The electron repulsion of H₂AlCH₂ from energy bounds alone

H₂AlCH₂ has the twofold axis z pointing from Al to C, and its two ends twisted by τ from the planar (yz) form. It has Al–H = 1.59 Å, Al–C = 1.93 Å, C–H′ = 1.10 Å, ∠HAlC = 119°, ∠H′CAl = 124° and τ = 0°. Ĥ is the Coulomb Hamiltonian of 9 electrons (14 more are frozen) in 8 orbitals: 6a₁² 2b₂² 7a₁² 3b₂² 2b₁¹ of Hartree–Fock (ROHF) in cc-pVDZ, and the lowest 3 of the 6 virtual combinations closest to the STO-3G space. Its rounded integrals define a finite-basis problem, not the continuum one. Energies are in mEh, with totals counted from E(ROHF) = −282.055 Eh. The spin-averaged Fock levels are 6a₁ −559 (42% on Al), 2b₂ −557 (51% on C), 7a₁ −436 (43% on C), 3b₂ −422 (70% on H), 2b₁ −134 (92% on C), 3b₁ 236 (91% on Al), 8a₁ 363 (53% on Al) and 4b₂ 508 (52% on Al). Percentages are uncertified weights of orbitals on sets of like atoms and, below, of vectors in excitations i → a of the ROHF determinant (only the largest are listed).

ψ is the lowest of 580 ²B₁ states (in C₂v), and A is the electron repulsion, Σ1/r_ij over pairs of the 9 active electrons (in Eh). Operators are projected on these states. Enclose ⟨A⟩ in ψ from the concavity of the lowest energy of Ĥ + λA, using a sharp floor under the second level and these trial states, found anew at each λ in fixed orbitals: configuration interaction truncated by excitation rank. Bounds are rounded outwards. Widths are taken from the printed bounds; other table entries, intermediate steps and diagnostics use unrounded values.

As exceptions, the worked example's bounds on ⟨A⟩, its δ, each λ* and ratios quoted in the text come from the printed numbers. The Ritz bound U is rounded up, and Temple's L down.

The ROHF value is 10.1. A's spectrum lies between A₋ = 9.27 and A₊ = 12.84. With ψ as a trial state, the lowest ²B₁ level of Ĥ + λ(A − 10.13) obeys E₀(λ) ≤ E₀(0) + λ(⟨A⟩ − 10.13). So ⟨A⟩ is enclosed by a Ritz bound U ≥ E₀(0) and Temple's L = E − σ²/(β − E) ≤ E₀(±λ), where E and σ are a trial state's mean energy and spread. β is the second level (at λ = 0, 93% 2b₁ → 3b₁) rounded down, and is proved by an untimed Cholesky factorization after lifting the lowest state. λ is in mEh per Eh.

CISD (70 functions) has U = −18.48. At λ = 100, L = −23.479 − 31.016²/(285 + 23.479) ≈ −26.60, so ⟨A⟩ ≥ 10.13 + (−26.60 + 18.48)/100 ≈ 10.048. At λ = −100, L = −18.206 − 21.274²/(330 + 18.206) ≈ −19.51, so ⟨A⟩ ≤ 10.13 + (−18.48 + 19.51)/100 ≈ 10.141.
λ | E | σ | β | L | ⟨A⟩
−500 | −71.46 | 27.2 | 209 | −74.11 | ≤ 10.242
−200 | −22.92 | 22.7 | 347 | −24.32 | ≤ 10.160
−100 | −18.21 | 21.3 | 330 | −19.51 | ≤ 10.141
−50 | −17.74 | 21.9 | 320 | −19.17 | ≤ 10.144
−20 | −18.05 | 22.9 | 313 | −19.64 | ≤ 10.188
0 | −18.49 | 23.8 | 309 | −20.23 | –
20 | −19.12 | 25.0 | 304 | −21.05 | ≥ 10.001
50 | −20.41 | 26.9 | 297 | −22.70 | ≥ 10.045
100 | −23.48 | 31.0 | 285 | −26.60 | ≥ 10.048
200 | −32.95 | 41.2 | 258 | −38.79 | ≥ 10.028
500 | −86.19 | 78.4 | 165 | −110.70 | ≥ 9.945

Summed over excited states, the uncertified curvature −E₀″(0) is χ = 2×0.104²/328 (93% 2b₁ → 3b₁) + 2×0.215²/541 (84% 7a₁ → 8a₁) + 2×0.114²/686 (73% 3b₂ → 4b₂) + 2×0.229²/826 (88% 2b₂ → 4b₂) + … ≈ 0.000486. If the uncertainty δ = U − L(0) = 1.75 and χ stayed constant, ±λ would give a width of 2δ/λ + χλ, which is least, 0.082, at λ* = √(3.50/0.000486) ≈ 85. Of the actual 0.093, rounding aside, about 53% comes from curvature, 40% from the errors of L and the rest from the error of U. Upper bounds E cannot replace L: doing so at λ = ±2 would claim [10.10275, 10.10369], and miss the true 10.10196.

For each trial space, trying round λ in a range set by λ*, the excitation gap and A's spread, and with the width in units of 0.0274, the distance from ROHF's 10.1294 to the uncertified true 10.1020:
trial | dimension | ms each | δ | λ* | best λ tried | lower | upper | width
ROHF | 1 | <0.1 | 74 | 550 | ±200 | 9.3 | 10.5 | 44
CIS | 10 | 0.3 | 74 | 550 | ±500 | 9.62 | 10.32 | 26
CISD | 70 | 0.6 | 1.8 | 85 | ±100 | 10.048 | 10.141 | 3.4
CISDT | 238 | 4 | 0.92 | 62 | ±50 | 10.068 | 10.130 | 2.3
CISDTQ | 457 | 20 | 0.0082 | 5.8 | ±5 | 10.0990 | 10.1048 | 0.21
CISDTQ5 | 564 | 33 | 0.00082 | 1.8 | ±2 | 10.1010 | 10.1029 | 0.069

From CISD to CISDTQ5, δ shrinks 2200-fold and the width 49-fold. The ROHF value, 10.12936, is first excluded by CISDTQ, and CISDTQ5 proves that correlation in this space lowers ⟨A⟩ by 0.0264 to 0.0284 Eh.